A moment hierarchy for spins 1 on a closed ladder of 8 rungs with crossed diagonals

All 16 sites have spin s = 1. H = Σ J Sᵢ·Sⱼ over 40 bonds:
J = 1 on the path 1–2–…–16, 1–8, 1–9, 1–10, 1–16, 2–9, 2–10, 2–11, 3–10, 3–11, 3–12, 4–11, 4–12, 4–13, 5–12, 5–13, 5–14, 6–13, 6–14, 6–15, 7–14, 7–15, 7–16, 8–15, 8–16, 9–16
It has 4.3×10⁷ states and 4096 site symmetries. Enclose its ground-state energy E₀.

Bounds are rounded outwards (lower ones down, upper ones up). Gaps and percentages come from the printed bounds.

Luttinger–Tisza. The matrix J has det(x − J) = (x + 3)(x + 1)⁸(x − 1)²(x − 5)(x² − 2x − 7)². Its lowest eigenvalue is −3, so J + μ ⪰ 0 for μ = 3. Then H + ½Σ μSᵢ² is a sum of squares, and E₀ ≥ −½Σ μ s(s+1) = −½(16×3×2) ≥ −48.000. With s² instead, unentangled states have ⟨H⟩ ≥ −24.000.

Or split H into solvable pieces and their symmetry images, and add up the minima. S(A) sums the spins on the sites A:
  0.25 S(1,9)·S(2,8,10,16) ≥ −0.25×2×(4 + 1) = −2.5 [8 images]
  0.25 S(1,2,9,10)² ≥ 0 [8 images]
Pairs in several pieces get their full J: 0.5 + 2×0.25 = 1 on 1–2; 2×0.5 = 1 on 1–9 (and pairs equivalent by symmetry). Subtract the squares' s(s+1) terms, 8×2 = 16. So E₀ ≥ −8×2.5 − 16 = −36. Luttinger–Tisza's optimum would make 0.25 S(1,9)·S(2,8,10,16) ≈ −4.0, below its minimum.

From above, couple spins of sizes a and b to c (a ⊗ b → c), step by step. In a coupled state Sᵢ acts as gᵢS(A) (projection theorem), with g = 1 at first. Joining A to B adds the energy K times the product S(A)·S(B), where K = Σ J gᵢgⱼ over the bonds between them:
  Align S(1,9) to 2: g = 1/2, inner bonds 1×1 = 1.
  Align S(2,4,10,12) to 4: g = 1/4, inner bonds 2×1×1 = 2.
  Align S(3,11) to 2: g = 1/2, inner bonds 1×1 = 1.
  Align S(5,7,13,15) to 4: g = 1/4, inner bonds 2×1×1 = 2.
  Align S(6,14) to 2: g = 1/2, inner bonds 1×1 = 1.
  Align S(8,16) to 2: g = 1/2, inner bonds 1×1 = 1.
  S(5,7,13,15) with S(6,14), 4 ⊗ 2 → 2: product (6 − 20 − 6)/2 = −10, K = 8×1×(1/4)×(1/2) = 1, energy −10; g scales by (20 − 10)/6 = 5/3 and −2/3.
  S(1,9) with S(5,6,7,13,14,15), 2 ⊗ 2 → 4: product (20 − 6 − 6)/2 = 4, K = 0, energy 0; g scales by 1/2 and 1/2.
  S(2,4,10,12) with S(3,11), 4 ⊗ 2 → 2: product (6 − 20 − 6)/2 = −10, K = 8×1×(1/4)×(1/2) = 1, energy −10; g scales by (20 − 10)/6 = 5/3 and −2/3.
  S(1,5,6,7,9,13,14,15) with S(8,16), 4 ⊗ 2 → 2: product (6 − 20 − 6)/2 = −10, K = 4×1×(1/4)×(1/2) + 4×1×(5/24)×(1/2) = 11/12, energy −55/6; g scales by (20 − 10)/6 = 5/3 and −2/3.
  S(1,5…9,13,14,15,16) with S(2,3,4,10,11,12), 2 ⊗ 2 → 0: product (0 − 6 − 6)/2 = −6, K = 4×1×(5/12)×(5/12) + 4×1×(25/72)×(5/12) = 275/216, energy −275/36.
So E₀ ≤ 4×1 + 2×2 − 2×10 − 55/6 − 275/36 = −1037/36, with S = 0.

Matrix-product states of spin 0 keeping 10, 30 and 80 multiplets (2 s) certify E₀ ≤ −30.484, −30.521 and −30.521. From below, minimize ⟨H⟩ over moments that obey ⟨O†O⟩ ≥ 0 for O in a growing span of operators, and two commutator conditions that any ground state meets. Quadratics are Sᵢ·Sⱼ, Sᵢ×Sⱼ and the symmetric traceless tensors SᵢᵃSⱼᵇ (also with i = j). Gaps are relative to the best trial energy, −30.521:
  the identity and the 16 spins, which is Luttinger–Tisza with the best μ (5 moments, <0.1 s): E₀ ≥ −48.000, gap 57%
  + quadratics on the 40 bonds (44 moments, 0.1 s): E₀ ≥ −31.111, gap 1.9%
  + quadratics on 72 pairs within distance 2 (71 moments, 0.2 s): E₀ ≥ −30.862, gap 1.1%
  + quadratics on all 120 pairs (84 moments, 0.2 s): E₀ ≥ −30.682, gap 0.53%
  + ⟨[H, Sᵢ·Sⱼ×Sₖ]⟩ = 0 (84 moments, <0.1 s): E₀ ≥ −30.678, gap 0.51%
  + ⟨[O†, [H, O]]⟩ ≥ 0 (84 moments, 0.5 s): E₀ ≥ −30.627, gap 0.35%
  + Sᵢ(Sⱼ·Sₖ) and Sᵢ·Sⱼ×Sₖ on connected sites (295 moments, 2 s): E₀ ≥ −30.542, gap 0.069%
So −1.9089 ≤ E₀/16 ≤ −1.9075. Entanglement gains at least −24 + 30.521 = 6.521, and the enclosure's width, 0.021, is 0.32% of that.

The quadratics gain 17.318 in reaching −30.682. That bound falls to −31.852 (7% of the gain lost) without Sᵢ·Sⱼ, falls to −36.687 (35% of the gain lost) without Sᵢ×Sⱼ and falls to −30.691 (under 1% of the gain lost) without the tensors.

Uncertified mean ⟨Sᵢ·Sⱼ⟩ in the last relaxation (trial state in brackets):
  distance 1: −1.204 (−1.204) on 32 pairs like 1–2, 1.000 (1.000) on 8 pairs like 1–9
  distance 2: 0.900 (0.901) on 32 pairs like 1–3
  distance 3: −0.847 (−0.851) on 32 pairs like 1–4
  distance 4: 0.803 (0.807) on 16 pairs like 1–5
The pieces' gap of 18% arises as the trial state's unrounded correlations give 0.25 S(1,9)·S(2,8,10,16) ≈ −2.41 against −2.5 and 0.25 S(1,2,9,10)² ≈ 0.59 against 0.

With ⟨H⟩ at most the trial energy, quadratics and commutators certify that in any ground state ⟨Sᵢ·Sⱼ⟩, averaged over the 8 pairs like 1–9, is in [0.975, 1], out of [−2, 1]. Likewise S(S+1) ≤ 0.5, so the total spin is 0.